Relaxation rate of a birth–death process with pairwise autocatalysis

A count n = 0, 1, 2, … rises by one at rate b(n) = 2 + 0.25n + 2n(n − 1) (inflow + division + pairwise autocatalysis) and falls by one at rate d(n) = 0.2n(n − 1)(n − 2) + n(n + 2) (three-body loss + recombination with an excess partner). Bound the generator's gap Δ, with no cut-off on n.

Bounds are rounded outwards (lower ones down, upper ones up). Percentages come from the printed bounds.

For any observable f, the differences f(n+1) − f(n) decay under a tridiagonal matrix whose row n is −d(n), a(n) = b(n) + d(n+1), −b(n+1). Constants drop out, so its lowest level is Δ. A positive trial vector with successive ratios v(n) gives Chen's Barta-type bound Δ ≥ inf κ(n), κ = a(n) − d(n)/v(n−1) − b(n+1)v(n).
With v = 1, κ = 0.6n² − 2.6n + 2.75, and runs 2.75, 0.75, −0.05, 0.35, 1.95, 4.75, …. Its least value is at n = 2, and gives no bound.

From π(n+1)/π(n) = b(n)/d(n+1), the equilibrium π runs 0.495, 0.330, 0.093, 0.037, 0.019, 0.011, 0.0066, 0.0040, 0.0024, …, with median 1. Hardy's inequality gives Δ ≥ 1/(4B), where B is the largest product of a tail's probability and the resistance Σ1/(πb) between it and the median. From the unrounded π, the largest on each side are 1/b(0) = 1/2 for n = 0 and 0.0831 × 3.01 for n ≥ 3. So Δ ≥ 1/(4 × 0.5) ≥ 0.500.

To force κ ≥ x, take p(n) = b(n+1)v(n) from the pivots p(n) = a(n) − x − b(n)d(n)/p(n−1):
n | b | d | a | p at x = 2.37, rounded down | at 2.38, up
0 | 2 | 0 | 5 | 2.63 | 2.62
1 | 2.25 | 3 | 10.25 | 5.313 | 5.294
2 | 6.5 | 8 | 22.7 | 10.54 | 10.5
3 | 14.75 | 16.2 | 43.55 | 18.5 | 18.42
4 | 27 | 28.8 | 74 | 29.59 | 29.41
5 | 43.25 | 47 | 115.25 | 44.18 | 43.76
6 | 63.5 | 72 | 168.5 | 62.64 | 61.65
7 | 87.75 | 105 | 234.95 | 85.48 | 83.12
8 | 116 | 147.2 | 315.8 | 113.6 | 108
9 | 148.25 | 199.8 | 412.25 | 149.1 | 135.7
10 | 184.5 | 264 | 525.5 | 196.4 | 164.2
11 | 224.75 | 341 | 656.75 | 264.1 | 187.7
12 | 269 | 432 | 807.2 | 364.8 | 185.8
13 | 317.25 | 538.2 | 978.05 | – | 56.71
14 | 369.5 | 660.8 | 1170.5 | – | −3137
As p(12) ≥ b(13), continue with v = 1. Then κ(13 + j) − 2.37 ≥ 0.6j² + 13j + 67.98 ≥ 0, so Δ ≥ 2.37. The pivot −3137 shows that a finite block has a level at or below 2.38, so Δ ≤ 2.38.

The same two tests, with x optimized:
pivots kept | tail v | Δ ≥ | Δ ≤ | width over the best upper bound | seconds
3 | 1 | 0.349 | 3.39 | 128% | 0.05
5 | 1 | 1.06 | 2.81 | 74% | 0.05
8 | 1 | 2.18 | 2.474 | 12% | 0.05
11 | 1 | 2.363 | 2.393 | 1.3% | 0.05
14 | 1 | 2.37610 | 2.3786 | 0.11% | 0.05
16 | 1 | 2.37686 | 2.37729 | 0.018% | 0.05
19 | 1 | 2.37698 | 2.37702 | 0.0017% | 0.05

So 2.37698 ≤ Δ ≤ 2.37702, a width of 0.0017% of the upper bound. Hardy reaches 21% of that bound. The test function n has ⟨b⟩/Var n ≈ 5.48/1.74, about 1.32 times that bound (uncertified).